Stretching zero-point energy of singlet FSiCl

Consider the 2 bonds of singlet FSiCl, leaving out all other motion: 1 is Si–F (1.610 Å, a = 1.96 Å⁻¹); 2 is Si–Cl (2.097 Å, a = 1.51 Å⁻¹). With Δrᵢ a bond's extension and aᵢ its Morse parameter, let xᵢ = aᵢΔrᵢ ∈ ℝ, pᵢ = −i∂/∂xᵢ and yᵢ = 1 − exp(−xᵢ). Wilson's kinetic matrix and B3LYP/def2-TZVPP force constants, rounded and without couplings under 0.4%, give symmetric matrices g and f. In cm⁻¹, H = p·gp + y·fy, with

p·gp = 5.72p₁² + 2.47p₂² − 0.68p₁p₂,
y·fy = 31200y₁² + 24900y₂² + 4800y₁y₂.

Bound its lowest eigenvalue E. All claims are about this model, not about experiment.

Bounds, including any figure marked "at least" or "at most", are rounded outwards (lower ones down, upper ones up); within lower bounds, ε and d·η/2 are rounded up, and the bonds' energies down, while the full N is shrunk slightly. The percentages below come from the printed numbers.

Uncoupled, each bond would be a Morse oscillator with energy √(gᵢᵢfᵢᵢ) − gᵢᵢ/4, in all 421.020 + 247.380 = 668.400. Since |2gᵢⱼpᵢpⱼ| ≤ ε(gᵢᵢpᵢ² + gⱼⱼpⱼ²) for ε = |gᵢⱼ|/√(gᵢᵢgⱼⱼ), and likewise for f, paying for the cross terms leaves the shares (0.909, 0.909) of the gᵢᵢ and (0.913, 0.913) of the fᵢᵢ. So E ≥ 383.55 + 225.36 = 608.91, and with one quantum in bond 2 the next level is at least 1056.27.

Completing a square with any vector field F(x) gives p·gp ≥ div F − F·g⁻¹F. Take F = N(y − η) for a matrix N with diagonal d, so that div F = Σdᵢ(1 − yᵢ), and put η = f⁻¹d/2. What remains is a quadratic form, and

E ≥ tr N − d·η/2 whenever f − Nᵀg⁻¹N ⪰ 0.

For N = diag(420.1, 246.3) that matrix has the pivots 91.6, 3.77, and E ≥ 666.4 − 1.88. The choice N = √(gf) makes the matrix vanish. Its trace is half the sum of the harmonic frequencies 493.6, 842.5, which before their rounding is at least 668.0078. It has d = (421.55, 246.46) and η = (0.00642, 0.00433), whose unrounded values give d·η/2 ≤ 1.8873. A rounded version that passes the test exactly is N = [421.54, 7.88; −7.01, 246.45], which gives 666.102.

From above, take the product of exp(−bᵢ(1 − mᵢ)xᵢ + bᵢyᵢ), with b = (73.85, 100.4) and means ⟨y⟩ = m = (0.00643, 0.00436). Its energy is 333.31 (kinetic) + 333.34 (variances) + 1.90 (m·fm). Ritz's method multiplies it by polynomials in y. Each distance below is to the best opposite bound, 666.125392 or 666.125407, relative to the anharmonic correction 1.8873.

method | bound | distance | time
N diagonal | ≥ 664.52 | 85% | 20 ms
N full (4 entries) | ≥ 666.1205 | 0.26% | 1 ms
degree 0 (1 function) | ≤ 668.6 | 131% | 10 ms
degree 2 (6 functions) | ≤ 666.146 | 1.1% | 10 ms
degree 4 (15 functions) | ≤ 666.12562 | 0.012% | 10 ms
degree 6 (28 functions) | ≤ 666.125407 | 0.00079% | 20 ms

Temple's inequality, with the variance 0.005528 at degree 6 and the next level's bound 1056.27, gives E ≥ 666.125392. That beats the full N. So 666.125392 ≤ E ≤ 666.125407 for singlet FSiCl, and the uncoupled value is too high by at least 2.2.

Relative to the diagonal, bonds 1 and 2 are coupled by −0.090 in g and 0.086 in f, and their y's have correlation −0.085 in the Ritz state. Ignoring it costs at most 1.7 from below (N diagonal) and at most 2.5 from above (a product).

Gaps and ratios use the printed bounds unless stated. Intermediate decimals and uncertified values are each rounded from full precision. The final lower bound is from Temple's inequality. The rounded N that is printed proves less.